Lattice gas on a chain with the infinite-range repulsion 64(1/2)ʳ

Each site of an infinite chain holds at most one classical particle, and every pair at distance r costs V(r) = 64(1/2)ʳ. Bound the least energy per site, E₀, over all configurations of density θ = 4/11, 7/17, 5/11, 6/11 or 7/11.

Bounds, including those on the terms of a sum, are rounded outwards (lower ones down, upper ones up). Values marked “about” are rounded to the nearest, and percentages come from the printed numbers.

Number the particles along the chain. The distance from one to its k-th successor is an integer with mean k/θ. If a potential U is convex, Jensen's inequality says that it costs least when that distance takes only the two nearest integers. Summing over k gives Hubbard's lower bound. Here V is convex, with second differences 8, 4, 2, …, so take U = V.

At θ = 4/11, k = 1 to 4 cost at least (U(2) + 3U(3))/4 = 10, (U(5) + U(6))/2 = 1.5, (3U(8) + U(9))/4 = 0.21875 and U(11) = 0.03125 per particle. Each further 4 in k adds 11 to the distances, and all those terms add at least 0.00574. The sum, times θ, gives E₀ ≥ 4.2748. Particles at ⌊k/θ⌋ repeat 10100100100 and have just these distances, so they are a ground state, and the same series, rounded up, gives E₀ ≤ 4.2749. Allowing real distances k/θ would give about 4.0636, which is 4.9% below that, and keeping only k = 1 would give 3.6363, or 15% below. The bound has a kink in θ wherever k/θ is an integer r, so the chemical potential jumps by Σ r[V(r−1) − 2V(r) + V(r+1)], here over r = 11, 22, …, which is about 0.172.

At θ = 7/17, k = 1 to 7 cost at least (4U(2) + 3U(3))/7 ≥ 12.57142, (U(4) + 6U(5))/7 ≥ 2.28571, (5U(7) + 2U(8))/7 ≥ 0.42857, (2U(9) + 5U(10))/7 ≥ 0.08035, (6U(12) + U(13))/7 ≥ 0.01450, (3U(14) + 4U(15))/7 ≥ 0.00279 and U(17) ≥ 0.00048 per particle. Each further 7 in k adds 17 to the distances, and all those terms add at least 0.00011. The sum, times θ, gives E₀ ≥ 6.3345. Particles at ⌊k/θ⌋ repeat 10101001010010100 and have just these distances, so they are a ground state, and the same series, rounded up, gives E₀ ≤ 6.3346. Allowing real distances k/θ would give about 6.0117, which is 5.1% below that, and keeping only k = 1 would give 5.1764, or 18% below. The jump in chemical potential is a sum over r = 17, 34, …, which is about 0.00415.

At θ = 5/11, k = 1 to 5 cost at least (4U(2) + U(3))/5 = 14.4, (3U(4) + 2U(5))/5 = 3.2, (2U(6) + 3U(7))/5 = 0.7, (U(8) + 4U(9))/5 = 0.15 and U(11) ≥ 0.0312 per particle. Each further 5 in k adds 11 to the distances, and all those terms add at least 0.0090. The sum, times θ, gives E₀ ≥ 8.4046. Particles at ⌊k/θ⌋ repeat 10101010100 and have just these distances, so they are a ground state, and the same series, rounded up, gives E₀ ≤ 8.4047. Allowing real distances k/θ would give about 8.0925, which is 3.7% below that, and keeping only k = 1 would give 6.5454, or 22% below. The jump in chemical potential is a sum over r = 11, 22, …, which is about 0.172.

At θ = 6/11, k = 1 to 6 cost at least (U(1) + 5U(2))/6 ≥ 18.6666, (U(3) + 2U(4))/3 ≥ 5.3333, (U(5) + U(6))/2 = 1.5, (2U(7) + U(8))/3 ≥ 0.4166, (5U(9) + U(10))/6 ≥ 0.1145 and U(11) ≥ 0.0312 per particle. Each further 6 in k adds 11 to the distances, and all those terms add at least 0.0127. The sum, times θ, gives E₀ ≥ 14.222. Particles at ⌊k/θ⌋ repeat 11010101010 and have just these distances, so they are a ground state, and the same series, rounded up, gives E₀ ≤ 14.223. Allowing real distances k/θ would give about 13.617, which is 4.3% below that, and keeping only k = 1 would give 10.181, or 28% below. The jump in chemical potential is a sum over r = 11, 22, …, which is about 0.172.

At θ = 7/11, k = 1 to 7 cost at least (3U(1) + 4U(2))/7 ≥ 22.8571, (6U(3) + U(4))/7 ≥ 7.4285, (2U(4) + 5U(5))/7 ≥ 2.5714, (5U(6) + 2U(7))/7 ≥ 0.8571, (U(7) + 6U(8))/7 ≥ 0.2857, (4U(9) + 3U(10))/7 ≥ 0.0982 and U(11) ≥ 0.0312 per particle. Each further 7 in k adds 11 to the distances, and all those terms add at least 0.0166. The sum, times θ, gives E₀ ≥ 21.729. Particles at ⌊k/θ⌋ repeat 11011011010 and have just these distances, so they are a ground state, and the same series, rounded up, gives E₀ ≤ 21.730. Allowing real distances k/θ would give about 20.653, which is 5.0% below that, and keeping only k = 1 would give 14.545, or 33% below. The jump in chemical potential is a sum over r = 11, 22, …, which is about 0.172.